The low levels of LiH₅⁷⁺ as an uneven chain

Nuclei 1–6, of charges 3, 1, 1, 1, 1, 1, are fixed on the z axis at 0, 0.5, 1, 1.5, 2 and 2.75. An electron in ℝ³, at distances r₁, …, r₆ from them, has H = −½Δ − 3/r₁ − 1/r₂ − … − 1/r₆ in atomic units. Which levels lie below −2.88, and in what order?

Bounds are rounded outwards (lower ones down, upper ones up). Gaps come from the printed bounds, as does the estimate's percentage error, which is rounded down.

The point group is C∞v, and no two sites are equivalent. Sectors with axial angular momentum 0, 1, 2 are σ, π, δ; π is 2-fold. The second level of σ is called 2σ. One s orbital on each of the 6 sites spans 6×σ, and the 18 p orbitals span 6×σ and 6×π.

Charge 3 alone has shells at −9/2, −9/8 and −1/2, and the others add −4.53 at its site. First-order perturbation theory within each shell is uncertified, and its states needn't resemble the true ones. Matched to each sector's levels by rank, it puts 1σ near −8.771, 2σ near −4.881, 1π near −3.688, 3σ near −3.148, 4σ near −2.471, 2π near −2.164 and 5σ near −2.142.

By Birman–Schwinger, the levels below −(2.4)²/2 are as many as the eigenvalues above 2.4 of Σ ZᵢPᵢₙ/n, where Zᵢ is site i's charge and Pᵢₙ projects on its shell n of Sturmians (hydrogen orbitals with exponent 2.4) in the inner product of −½Δ + 2.88. Past shell N, replacing 1/n by 0 can only lower that count, and by 1/(N+1) only raise it. The larger count is finite once 8/(N+1) < 2.4, from N = 3 on. Interval arithmetic gives these numbers of levels in each sector, and of states in all:
N | σ | π | others | states | time
2 | ≥2 | ≥0 | ≥0 | ≥2 | 10 ms
3 | 3–7 | 1–3 | 0–1 | 5–15 | 30 ms
4 | 4–6 | 1–2 | 0 | 6–10 | 40 ms
6 | 5 | 2 | 0 | 9 | 60 ms
Once angular momentum 3 has no level, the centrifugal term empties all higher ones. So exactly 9 states, not counting spin, lie below −2.88.

Moving the exponent from 2.4 until a count changes encloses each level E.
level | N=4 (0.2 s) | N=8 (0.4 s) | N=18 (7.7 s) | functions | last gap/(−E)
1σ | [−9.86, −8.28] | [−9.33, −9.03] | [−9.237, −9.205] | 1026 | 0.3%
2σ | [−7.02, −6.18] | [−6.81, −6.67] | [−6.765, −6.752] | 1026 | 0.2%
3σ | [−5.20, −3.87] | [−4.88, −4.72] | [−4.833, −4.819] | 1026 | 0.3%
4σ | [−3.91, −3.11] | [−3.65, −3.51] | [−3.600, −3.587] | 1026 | 0.4%
5σ | [−3.73, −2.43] | [−3.32, −3.20] | [−3.2854, −3.2781] | 1026 | 0.2%
1π | [−4.56, −4.05] | [−4.435, −4.397] | [−4.4267, −4.4253] | 918 | 0.03%
2π | [−3.42, −2.67] | [−3.261, −3.211] | [−3.2499, −3.2479] | 918 | 0.06%
Of 10 pairs of levels in different sectors, these columns order 7, 9 and 10. N = 18 proves 1σ < 2σ < 3σ < 1π < 4σ < 5σ < 2π.

The first excitation, to 2σ, costs between 2.44 and 2.49. The first-order estimate wrongly puts 1π below 3σ and 2π below 5σ. The estimate −3.148 for 3σ is at least 34% too high.

With all lengths times 0.5, N = 18 gives 1σ in [−13.1783, −13.1697], 2σ in [−8.7431, −8.7347], 3σ in [−5.1589, −5.1564], 1π in [−5.81192, −5.81145], 4σ in [−4.279, −4.267], 5σ in [−3.5823, −3.5785] and 2π in [−3.58606, −3.58546]. So on the way 3σ crosses 1π and 5σ crosses 2π.